Replacing an exponential by a rational function for a Yukawa well in five dimensions

(a) A particle in five dimensions has H = −∇² + V with V = −1/r − 60e^(−r)/r (ħ²/2m = 1). E₀ is its lowest energy with angular momentum ℓ = 1. Enclose E₀ using only rational arithmetic for the lower bound.
(b) As in (a), with ℓ = 2.

Bounds are rounded outwards (lower ones down, upper ones up). Gaps and percentages come from the rounded numbers as printed.

(a) Writing ψ = rYf(r), with Y a spherical harmonic, makes f a radial function in 7 dimensions, with ∇²f = f″ + 6f′/r and weight r⁶.

For real W(r), integrating ‖f′ + Wf‖² by parts gives H = A†A + U, with A = d/dr + W and U = V + div W − W², where div W = W′ + 6W/r (it is enough to treat f that vanish near r = 0). As A†A ≥ 0, E₀ ≥ inf U, and a number lies under U if the difference can be written with no negative term. Cutting the series of e^r makes the well deeper, so V may be replaced by a rational function under it.

With V ≥ −1/r − 60/(r + r²) and W = 7(2r + 3)/(2(r + 1)),
  div W − W² = −7(28r³ + 60r² + 5r − 36)/(4r(r + 1)²)
  r(r + 1)²(U + 475/8) = 83r³/8 + 51r²/4 − 91r/8 + 2 = (r − 1/3)²(83r/8 + 503/48) + (147/16)(r − 19/63)² ≥ 0
so E₀ ≥ −475/8 = −59.375.

With V ≥ −1/r − 60/(r + r² + r³/2) and W = (36r + 53)/(5(r + 1)),
  div W − W² = −2(648r³ + 1368r² + 112r − 795)/(25r(r + 1)²)
  r(r + 1)²(r² + 2r + 2)(U + 541/10) = 113r⁵/50 + 57r⁴/25 + 2159r³/50 + 122r²/5 − 713r/25 + 26/5 = (r − 1/3)²(113r³/50 + 284r²/75 + 3409r/75 + 38/3) + (5618/135)(r − 16/53)² ≥ 0
so E₀ ≥ −541/10 = −54.1.

Upper bound. With the true V, f = e^(−ar) has ⟨H⟩ = a² − a/3 − 20a(2a/(2a + 1))⁶, least near a = 9.74. For a = 29/3, E₀ ≤ 841/9 − 29/9 − (580/3)(58/61)⁶ < −52.632.

So −54.100 ≤ E₀ ≤ −52.632, a gap of 1.5% of the kinetic energy (94.9). Numerically (uncertified) E₀ ≈ −52.6588. On the same scale the lower bounds −59.375 and −54.100 miss it by 7.1% and 1.5%, and the upper by 0.028%.

(b) Writing ψ = r²Yf(r), with Y a spherical harmonic, makes f a radial function in 9 dimensions, with ∇²f = f″ + 8f′/r and weight r⁸.

For real W(r), integrating ‖f′ + Wf‖² by parts gives H = A†A + U, with A = d/dr + W and U = V + div W − W², where div W = W′ + 8W/r (it is enough to treat f that vanish near r = 0).

With V ≥ −1/r − 60/(r + r²) and W = 4(r + 2)/(r + 1),
  div W − W² = −4(4r³ + 8r² − 7r − 16)/(r(r + 1)²)
  r(r + 1)²(U + 22) = 6r³ + 11r² − 12r + 3 = (r − 1/3)²(6r + 11) + 4(r − 2/3)² ≥ 0
so E₀ ≥ −22.

With V ≥ −1/r − 60/(r + r² + r³/2) and W = (15r + 34)/(4(r + 1)),
  div W − W² = −(225r³ + 540r² − 336r − 1088)/(16r(r + 1)²)
  r(r + 1)²(r² + 2r + 2)(U + 245/16) = 5r⁵/4 − 13r⁴/8 + 457r³/16 + 59r²/8 − 299r/8 + 14 = (r − 1/2)²[(5/4)r(r − 3/20)² + 8911r/320 + 107/32] + 32(r − 41/64)² + 1/32 ≥ 0
so E₀ ≥ −245/16 > −15.32.

Upper bound. With the true V, f = e^(−ar) has ⟨H⟩ = a² − a/4 − 15a(2a/(2a + 1))⁸, least near a = 6.68. For a = 13/2, E₀ ≤ 169/4 − 13/8 − (195/2)(13/14)⁸ < −13.26.

So −15.32 ≤ E₀ ≤ −13.26, a gap of 4.6% of the kinetic energy (44.4). Numerically (uncertified) E₀ ≈ −13.362. On the same scale the lower bounds −22.00 and −15.32 miss it by 19% and 4.4%, and the upper by 0.23%.